Five impenetrable particles of unequal masses

Point particles of masses 1, 3, 1, 6 and 6 keep that order in a hard box of length 1. H = −Σ(1/mᵢ)∂ᵢ², and ψ vanishes at every contact, so this is a billiard in a 5-simplex. Bound its ground energy E, in units of π².

Bounds are rounded outwards (lower ones down, upper ones up). Percentages come from the printed bounds.

Equal masses m are free fermions with E = 55/m, and adding mass lowers E, so 55/6 ≤ E ≤ 55.

Let s₀, …, s₅ be the gaps. Their product φ is positive, and its local energy Hφ/φ, whose minimum is a lower bound (Barta), is 2/(s₀s₁) + 2/(3s₁s₂) + 2/(s₂s₃) + 1/(3s₃s₄) + 1/(3s₄s₅). Apply AM–GM with the weights (8, 2, 7, 2, 4)/23. The resulting monomial is least at s = (8, 10, 9, 9, 6, 4)/46, so π²E ≥ 8×23³/(4⁴·6⁸·7⁷·8¹⁶·9¹⁸·10¹⁰·12²·24⁴)^(1/23), or E ≥ 16.50.

Dropping the kinetic energy of every (k + 1)-th particle turns it into a wall that may stand anywhere. A block between walls costs e/length², and by Hölder the blocks together cost at least (Σ∛e)³. Unequal blocks are triangles and tetrahedra, certified by finite elements. Their e and all cube roots are rounded down.

k | frozen particles | blocks' masses and e | cost
1 | 1, 3, 5 | (3) 1/3; (6) 1/6 | (0.693 + 0.550)³ ≥ 1.920
1 | 2, 4 | (1) 1; (1) 1; (6) 1/6 | (1 + 1 + 0.550)³ ≥ 16.58
2 | 1, 4 | (3, 1) 3.111; (6) 1/6 | (1.459 + 0.550)³ ≥ 8.108
2 | 2, 5 | (1) 1; (1, 6) 2.475 | (1 + 1.352)³ ≥ 13.01
2 | 3 | (1, 3) 3.111; (6, 6) 5/6 | (1.459 + 0.941)³ ≥ 13.82
3 | 1, 5 | (3, 1, 6) 5.925 | (1.809)³ ≥ 5.919
3 | 2 | (1) 1; (1, 6, 6) 5.220 | (1 + 1.734)³ ≥ 20.43
3 | 3 | (1, 3) 3.111; (6, 6) 5/6 | (1.459 + 0.941)³ ≥ 13.82
3 | 4 | (1, 3, 1) 10.83; (6) 1/6 | (2.212 + 0.550)³ ≥ 21.07

Each particle moves in k of its k + 1 rows, so E ≥ 1.920 + 16.58 ≥ 18.50, E ≥ (8.108 + 13.01 + 13.82)/2 ≥ 17.46 and E ≥ (5.919 + 20.43 + 13.82 + 21.07)/3 ≥ 20.41. From above, try Πsᵃ, with a power a for each gap.

gap | adjacent Σ1/m | a | Σ(1/m)/(2a − 1) | mean s
s₀ | 1 | 3/2 | 1/2 | 4/23 = 0.174
s₁ | 1 + 1/3 = 4/3 | 7/4 | 8/15 | 4.5/23 = 0.196
s₂ | 1/3 + 1 = 4/3 | 7/4 | 8/15 | 4.5/23 = 0.196
s₃ | 1 + 1/6 = 7/6 | 3/2 | 7/12 | 4/23 = 0.174
s₄ | 1/6 + 1/6 = 1/3 | 1 | 1/3 | 3/23 = 0.130
s₅ | 1/6 | 1 | 1/6 | 3/23 = 0.130

With Σ(2a + 1) = 23 and the fourth column's sum, Dirichlet's integral gives π²E ≤ 22×21×(53/20)/4. A polynomial factor improves on it:

degree | terms | E ≤ | excess over 21.07 | time
0 | 1 | 31.02 | 47% | 5 ms
1 | 6 | 30.08 | 43% | 4 ms
2 | 21 | 27.72 | 32% | 5 ms
3 | 56 | 26.88 | 28% | 8 ms

So 21.07 ≤ E ≤ 26.88, where the lower bound is the cost of freezing particle 4, since each row is a bound by itself. The last trial state has the mean gaps (0.179, 0.199, 0.201, 0.189, 0.127, 0.105).